Spectral gap of a quantum graph with eleven vertices and 18 wires

The wires are AB, AC, AF, BD, BH, BJ, CE, CF, CJ, DE, DH, EG, EH, EI, FI, GJ, GK, IJ of length 1. The Hamiltonian is −d²/dx², with ψ continuous and outgoing slopes that add up to zero at each vertex, so λ₁ = 0. Bound the gap λ₂. Which wire's length matters most?

Bounds are rounded outwards (lower ones down, upper ones up). Percentages and ratios come from the printed bounds.

Cutting GK disconnects the graph, so rearrangement compares it only with an interval of the same length 18 (Nicaise): λ₂ ≥ π²/324 ≥ 0.0304.

From above, take ψ linear on each wire, with A = −4, B = −2, C = −2, D = −1, E = 1, F = −4, G = 8, H = −1, I = −1, J = 1, K = 12.

wire | ℓ | ∫ψ′² | ∫ψ | ∫ψ²
AB | 1 | 4 | −3 | 28/3
AC | 1 | 4 | −3 | 28/3
AF | 1 | 0 | −4 | 16
BD | 1 | 1 | −3/2 | 7/3
BH | 1 | 1 | −3/2 | 7/3
BJ | 1 | 9 | −1/2 | 1
CE | 1 | 9 | −1/2 | 1
CF | 1 | 4 | −3 | 28/3
CJ | 1 | 9 | −1/2 | 1
DE | 1 | 4 | 0 | 1/3
DH | 1 | 0 | −1 | 1
EG | 1 | 49 | 9/2 | 73/3
EH | 1 | 4 | 0 | 1/3
EI | 1 | 4 | 0 | 1/3
FI | 1 | 9 | −5/2 | 7
GJ | 1 | 49 | 9/2 | 73/3
GK | 1 | 16 | 10 | 304/3
IJ | 1 | 4 | 0 | 1/3
all | 18 | 180 | −2 | 211

With its mean removed, λ₂ ≤ 180/(211 − (−2)²/18) = 1620/1897 ≤ 0.8540.

On all such functions, ∫ψ′² − 0.84∫ψ² has the diagonal (2.16, 2.88, 2.88, 2.16, 3.6, 2.16, 2.16, 2.16, 2.16, 2.88, 0.72) and the off-diagonals −1.14 for ℓ = 1. Of its pivots 2.16, 2.28, 2.12, 1.55, 1.89, −1.71, 1.95, 2.33, 1.38, 2.45, 0.012, one is negative, so these functions' gap exceeds 0.84. The rest of a general ψ vanishes at the vertices, adds its energy without a cross term, and costs at least π². By Cauchy–Schwarz, 1/λ₂ ≤ 1/0.84 + 1/π², so λ₂ ≥ 0.7741. Dividing the wires into equal elements, the same two arguments give:

length | nodes | lower | upper | width/upper | time
1 | 11 | 0.781 | 0.849 | 8.0% | 1 ms
1/2 | 29 | 0.791 | 0.809 | 2.2% | 2 ms
1/4 | 65 | 0.7941 | 0.7982 | 0.51% | 4 ms
1/8 | 137 | 0.7946 | 0.7957 | 0.14% | 10 ms

On a wire of length ℓ, a solution of energy k² is fixed by its end values, which allows an exact count. The number of levels below k² is Σ⌊kℓ/π⌋ plus the number of negative Gaussian pivots of the vertex matrix with diagonal Σ cot kℓ and off-diagonals −1/sin kℓ.

Here every kℓ is below π, so only the pivots count.

k | pivots, A to K | count
0.89153 | 2.42, 2.55, 2.37, 1.72, 2.08, −2.08, 2.18, 2.47, 1.49, 2.65, 5.9×10⁻⁷ | 1
0.89154 | 2.42, 2.55, 2.37, 1.72, 2.08, −2.08, 2.18, 2.47, 1.49, 2.65, −3.0×10⁻⁵ | 2

The count alone gives 0.794825 ≤ λ₂ ≤ 0.794844, and its lower bound is 26 times the first one.

Shortening a wire cannot lower λ₂. Here each in turn loses a length of 1/2.

wire | trial ψ at its vertices | new λ₂ ≥ | new λ₂ ≤ | change of midpoint
EG | 1, 8 | 0.85931 | 0.85933 | +8.1%
GJ | 8, 1 | 0.86943 | 0.86944 | +9.4%
GK | 8, 12 | 0.86115 | 0.86116 | +8.3%
BJ | −2, 1 | 0.80638 | 0.80639 | +1.5%
CE | −2, 1 | 0.80864 | 0.80865 | +1.7%
CJ | −2, 1 | 0.82282 | 0.82283 | +3.5%
FI | −4, −1 | 0.81511 | 0.81512 | +2.6%
AB | −4, −2 | 0.81569 | 0.81570 | +2.6%
AC | −4, −2 | 0.81818 | 0.81819 | +2.9%
CF | −2, −4 | 0.80822 | 0.80823 | +1.7%
DE | −1, 1 | 0.80109 | 0.80110 | +0.79%
EH | 1, −1 | 0.80109 | 0.80110 | +0.79%
EI | 1, −1 | 0.79980 | 0.79981 | +0.63%
IJ | −1, 1 | 0.80485 | 0.80486 | +1.3%
BD | −2, −1 | 0.80013 | 0.80014 | +0.67%
BH | −2, −1 | 0.80013 | 0.80014 | +0.67%
AF | −4, −4 | 0.81556 | 0.81557 | +2.6%
DH | −1, −1 | 0.79544 | 0.79545 | +0.08%

Among these, the largest rise is 9.4%, for GJ.